Ground state of 3 logarithmic charges on the real line beside 1 fixed charge

3 classical unit charges move on the real line, with the pair energy −ln|x − x′|. Each also has the energy U(x) = x²/2 − 2x − ln|x|, from a displaced harmonic trap and a charge 1 fixed at 0. Find the lowest energy E₀, and how many charges lie on each side of 0.

Bounds, including the cost of any other n, are rounded outwards (lower ones down, upper ones up). Gaps come from the printed bounds.

With the order fixed, and the number n of charges left of 0, every term is convex, so the energy lies above its tangent plane and a stationary point is that sector's minimum. Following Stieltjes, let y = Π(x − x_i). The force on x_i from the other mobile charges is y″/(2y′), and must equal U′ = x − 2 − 1/x. So xy″ + (−2x² + 4x + 2)y′ vanishes at all 3 zeros of y, and is a multiple of y. The leading power fixes the factor as −6x + λ, with λ still free.

Moving −6xy to the left leaves a tridiagonal eigenvalue problem for λ:
1 ↦ 6x
x ↦ 4x² + 4x + 2
x² ↦ 2x³ + 8x² + 6x
x³ ↦ 12x³ + 12x²
The leading minors of λ minus this matrix, by the three-term recursion, are
λ
λ² − 4λ − 12
λ³ − 12λ² − 4λ + 96
λ⁴ − 24λ³ + 116λ² + 240λ − 864

The last has 4 real roots. Each gives a y with a different n, as isolating its zeros in interval arithmetic shows, so every sector is covered. Σx and E use the unrounded zeros.
λ | Σx | zeros | n | E, at least
−2.836 | 7.418 | 1.365, 2.454, 3.599 | 0 | −7.930918
2.215 | 4.892 | −0.53, 2.077, 3.345 | 1 | −5.7458
8.571 | 1.715 | −0.919, −0.282, 2.916 | 2 | −0.4921
16.05 | −2.025 | −1.251, −0.593, −0.181 | 3 | 8.2702
Each sector attains its E, so −7.930918 ≤ E₀ ≤ −7.930917, with n = 0. Any other n costs at least 2.1 more. For n = 0, y ≈ x³ − 7.418x² + 17.09x − 12.06.

Cluster bounds, for comparison. Averaging over all subsets of m charges, E is 6/(m(m − 1)) times the mean energy of a subset in the weaker field tU, with t = (m − 1)/2. The same equation gives a subset's minimum. The last column is the gap per pair, relative to the unit coupling.
m | t | best positions | minimum | factor | lower bound | gap
2 | 1/2 | 1.553, 3.386 | −2.90567 | 3 | −8.718 | 26%